Stretching zero-point energy of fluorocyclobutane

Consider the 7 bonds to hydrogen of fluorocyclobutane (SMILES FC1CCC1), leaving out all other motion: 1 is C–H (1.104 Å, a = 1.97 Å⁻¹); 2 and 3 are C–H (1.101 Å, a = 1.94 Å⁻¹); 4 and 5 are C–H (1.100 Å, a = 1.94 Å⁻¹); 6 is C–H (1.100 Å, a = 1.95 Å⁻¹); 7 is C–H (1.101 Å, a = 1.95 Å⁻¹). With Δrᵢ a bond's extension and aᵢ its Morse parameter, let xᵢ = aᵢΔrᵢ ∈ ℝ, pᵢ = −i∂/∂xᵢ and yᵢ = 1 − exp(−xᵢ). Wilson's kinetic matrix and B3LYP/def2-SVP force constants, rounded and without couplings under 0.4%, give symmetric matrices g and f. In cm⁻¹, H = p·gp + y·fy, with

p·gp = 70.4p₁² + 68.2(p₂² + p₃² + p₄² + p₅²) + 68.9(p₆² + p₇²) − 3.5(p₂p₄ + p₃p₅) − 3.4p₆p₇,
y·fy = 33300y₁² + 35300(y₂² + y₃²) + 35400(y₄² + y₅²) + 35100y₆² + 34800y₇² + 380(y₂y₄ + y₃y₅) + 520y₆y₇.

Bound its lowest eigenvalue E. All claims are about this model, not about experiment.

Bounds, including any figure marked "at least", are rounded outwards (lower ones down, upper ones up); within lower bounds, ε and d·η/2 are rounded up, and the bonds' energies down. The percentages below come from the printed numbers.

Uncoupled, each bond would be a Morse oscillator with energy √(gᵢᵢfᵢᵢ) − gᵢᵢ/4, in all 1513.5172 + 2·1534.5492 + 2·1536.7454 + 1537.8924 + 1531.2323 = 10725.2311. Since |2gᵢⱼpᵢpⱼ| ≤ ε(gᵢᵢpᵢ² + gⱼⱼpⱼ²) for ε = |gᵢⱼ|/√(gᵢᵢgⱼⱼ), and likewise for f, paying for the cross terms leaves the shares (1, 0.974, 0.974, 0.974, 0.974, 0.975, 0.975) of the gᵢᵢ and (1, 0.994, 0.994, 0.994, 0.994, 0.992, 0.992) of the fᵢᵢ. So E ≥ 1513.51 + 2·1510.08 + 2·1512.24 + 1512.6 + 1506.05 = 10576.8, and with one quantum in bond 7 the next level is at least 13488.15.

Completing a square with any vector field F(x) gives p·gp ≥ div F − F·g⁻¹F. Take F = N(y − η) for a matrix N with diagonal d, so that div F = Σdᵢ(1 − yᵢ), and put η = f⁻¹d/2. What remains is a quadratic form, and

E ≥ tr N − d·η/2 whenever f − Nᵀg⁻¹N ⪰ 0.

For N = diag(1531.1, 1535.7, 1535.7, 1537.8, 1537.8, 1541.5, 1534.9) that matrix has the pivots 0.750, 697, 697, 0.938, 0.938, 591, 1.24, and E ≥ 10754.5 − 117.65. The choice N = √(gf) makes the matrix vanish. Its trace is half the sum of the harmonic frequencies 3062.2, 3073.4, 3073.4, 3075.6, 3130.7, 3136.6, 3136.6, which before their rounding is at least 10844.3329. It has d = (1531.12, 1551.41, 1551.41, 1553.61, 1553.61, 1554.92, 1548.26) and η = (0.0230, 0.0219, 0.0219, 0.0218, 0.0218, 0.0220, 0.0221), whose unrounded values give d·η/2 ≤ 119.6059.

From above, take the product of exp(−bᵢ(1 − mᵢ)xᵢ + bᵢyᵢ), with b = (21.75, 22.75, 22.75, 22.78, 22.78, 22.57, 22.47) and means ⟨y⟩ = m = (0.023, 0.0219, 0.0219, 0.0218, 0.0218, 0.022, 0.0221). Its energy is 5302.70 (kinetic) + 5303.42 (variances) + 119.72 (m·fm). Ritz's method multiplies it by polynomials in y. Each distance below is to the best opposite bound, 10724.735597 or 10724.735598, relative to the anharmonic correction 119.6059.

method | bound | distance | time
N diagonal | ≥ 10636.85 | 73% | 20 ms
N on bonds that meet (13 entries) | ≥ 10724.7270 | 0.0072% | 20 ms
N full (49 entries) | ≥ 10724.7270 | 0.0072% | 5 ms
degree 0 (1 function) | ≤ 10725.9 | 0.97% | 40 ms
degree 2 (36 functions) | ≤ 10724.753 | 0.015% | 40 ms
degree 4 (330 functions) | ≤ 10724.735615 | 1.5×10⁻⁵% | 50 ms
degree 6 (1716 functions) | ≤ 10724.735598 | 8.4×10⁻⁷% | 80 ms

Temple's inequality, with the variance 0.001227 at degree 6 and the next level's bound 13488.15, gives E ≥ 10724.735597. That beats the full N. So 10724.735597 ≤ E ≤ 10724.735598 for fluorocyclobutane, and the uncoupled value is too high by at least 0.49.

Forcing some entries of N to zero, and maximizing its trace again, shows what the 5 kinds of pair with the largest |NᵢⱼNⱼᵢ| are worth; the loss is the fall in the lower bound. Couplings are relative to the geometric mean of the diagonal, and the correlation of the y's is the Ritz state's.

pairs | bonds | in g | in f | correlation | loss
(2,4) (3,5) | C–H, C–H | −0.026 | 0.005 | −0.015 | 62
(6,7) | C–H, C–H | −0.025 | 0.007 | −0.016 | 26
(4,5) | C–H, C–H | 0 | 0 | 0.000 | <0.3
(2,5) (3,4) | C–H, C–H | 0 | 0 | 0.000 | <0.3
(2,3) | C–H, C–H | 0 | 0 | 0.000 | <0.3

For other masses, recalculate the full N, and the Ritz value at degree 6 with b and m adapted to the new g. A deuteron on bond 1 makes g₁₁ = 37.97 and 10326.173 ≤ E ≤ 10326.182. A deuteron on bond 2 makes g₂₂ = 36.75 and 10319.762 ≤ E ≤ 10319.772. A deuteron on bond 4 makes g₄₄ = 36.75 and 10319.178 ≤ E ≤ 10319.188. A deuteron on bond 6 makes g₆₆ = 37.12 and 10318.786 ≤ E ≤ 10318.796. A deuteron on bond 7 makes g₇₇ = 37.12 and 10320.558 ≤ E ≤ 10320.568. In this model deuterium therefore prefers bond 6 (C–H), by at least 0.38 cm⁻¹.

Gaps and ratios use the printed bounds unless stated. Intermediate decimals and uncertified values are each rounded from full precision. The final lower bound is from Temple's inequality.